Tangent bounds for a 2D quantum dot with 13 electrons (10 up, 3 down) at coupling 1/2

In the 2D continuum and in oscillator units, 13 electrons (10 up, 3 down) have H = Σ (pᵢ² + rᵢ²)/2 + Σ 1/(2rᵢⱼ), with 78 pairs. Bound the lowest energy E.

Final and intermediate bounds are rounded outwards (lower ones down, upper ones up), with their coefficients rounded in the safe direction. Gaps come from the printed bounds.

1. No repulsion. The shells hold 1, 2, 3, 4 up and 1, 2 down, with 22 quanta in all, so E ≥ 22 + 13 = 35.

2. One tangent. 1/r is convex in r², so 1/r ≥ 3/(2d) − r²/(2d³) for any d > 0, which leaves a solvable oscillator. The sum of rᵢⱼ² is the particle number times the sum of squared distances from the centre of mass, so only the relative modes soften, to a frequency Ω. Here Ω² = 1 − 6.5/d³ and the constant is 58.5/d. Filling shells, the relative modes give at least 34Ω. At and near the optimized d:
d = 2.4: Ω = √(1 − 6.5/2.4³) ≥ 0.7278 and E ≥ 1 + 34·0.7278 + 58.5/2.4 ≥ 50.120
d = 2.65: Ω = √(1 − 6.5/2.65³) ≥ 0.8066 and E ≥ 1 + 34·0.8066 + 58.5/2.65 ≥ 50.499
d = 3.3: Ω = √(1 − 6.5/3.3³) ≥ 0.9050 and E ≥ 1 + 34·0.9050 + 58.5/3.3 ≥ 49.497

3. A tangent for each kind of pair. Take d = 2.44 for the 30 ↑↓ pairs, 2.8 for the 45 ↑↑ pairs and 2.3 for the three ↓↓ pairs.
The ↑ and ↓ clouds oscillate against each other at √(1 − 6.5/2.44³) ≥ 0.7433.
Within ↑ there are at least 29 quanta with zero-point motion, at √(1 − 5/2.8³ − 1.5/2.44³) ≥ 0.8179.
Within ↓ there are at least 4 quanta with zero-point motion, at √(1 − 1.5/2.3³ − 5/2.44³) ≥ 0.7297.
E ≥ 1 + 0.7433 + 29·0.8179 + 4·0.7297 + 22.5/2.44 + 33.75/2.8 + 2.25/2.3 ≥ 50.634.

4. A determinant. Fill the unit oscillator's orbitals, labelled by right and left circular quanta: (0,0) (1,0) (0,1) (2,0) (1,1) (0,2) (3,0) (2,1) (1,2) (0,3) for spin up; (0,0) (1,0) (0,1) for spin down. The pair distribution follows from the form factors ⟨a|e^(ik·r)|b⟩, quoted without e^(−x/2), where x = k²/2. Each mode contributes the Laguerre polynomial Lₙ(y) on the diagonal, and the squared modulus (m!/n!)y^(n−m)[Lₘ^(n−m)(y)]² between m < n quanta, with y = x/2.
The diagonal form factors sum to 13 − 11x + 5x²/2 − x³/6, whose square is 169 − 286x + 186x² − 178x³/3 + 119x⁴/12 − 5x⁵/6 + x⁶/36.
Exchange removes the sum of all squared moduli, 10 + 10x² − 5x³ + 25x⁴/12 − x⁵/3 + x⁶/36 (spin up) and 3 + x² (spin down).
Halving the rest, Σ⟨e^(ik·rᵢⱼ)⟩ = (78 − 143x + 175x²/2 − 163x³/6 + 47x⁴/12 − x⁵/4)e^(−x). By Fourier transformation, xʲe^(−x) adds to ⟨rˢ⟩ the Gaussian's value times (−s/2)(1 − s/2)…(j − 1 − s/2).
In Σ⟨1/rᵢⱼ⟩ the powers of x count as 1, 1/2, 3/4, 15/8, … times √(π/2), which gives (78 − 143/2 + 525/8 − 815/16 + 1645/64 − 945/128)·√(π/2) ≤ 49.516.
No particle can lose a quantum, so the centre of mass is in its ground state, and the relative motion has the oscillator energy 22 + 12 = 34, half of it kinetic.

5. The upper bound. Stretching only the relative coordinates by t gives ⟨H⟩ ≤ 1 + 17/t² + 17t² + 24.758/t. At t = 1.17, E ≤ 57.851.

Result: 50.634 ≤ E ≤ 57.851. Relative to the trial energy's rise above step 1, 22.851, the gaps are 32.2% (one tangent) and 31.6% (tangents by spin). The trial state's pairs have an rms distance of 1.17·√(13·34/78) ≈ 2.79 and a mean 1/r of 0.543, where step 2's tangent at d = 2.65 credits them with 0.357.

The single tangent and the same determinant at other couplings, with gaps relative to the upper bound's rise above 35:
Coupling 0.1: 38.2381 ≤ 1 + 34·√(1 − 1.3/2.44³) + 11.7/2.44 ≤ E ≤ 1 + 17(1.036² + 1/1.036²) + 4.9516/1.036 ≤ 39.8647, a gap of 33.4%
Coupling 0.3: 44.498 ≤ 1 + 34·√(1 − 3.9/2.55³) + 35.1/2.55 ≤ E ≤ 1 + 17(1.1² + 1/1.1²) + 14.8548/1.1 ≤ 49.124, a gap of 32.8%
Coupling 0.75: 57.688 ≤ 1 + 34·√(1 − 9.75/2.8³) + 87.75/2.8 ≤ E ≤ 1 + 17(1.24² + 1/1.24²) + 37.137/1.24 ≤ 68.145, a gap of 31.5%
Coupling 1.25: 71.20 ≤ 1 + 34·√(1 − 16.25/3³) + 146.25/3 ≤ E ≤ 1 + 17(1.37² + 1/1.37²) + 61.895/1.37 ≤ 87.15, a gap of 30.6%
Coupling 2.5: 101.29 ≤ 1 + 34·√(1 − 32.5/3.5³) + 292.5/3.5 ≤ E ≤ 1 + 17(1.6² + 1/1.6²) + 123.79/1.6 ≤ 128.53, a gap of 29.1%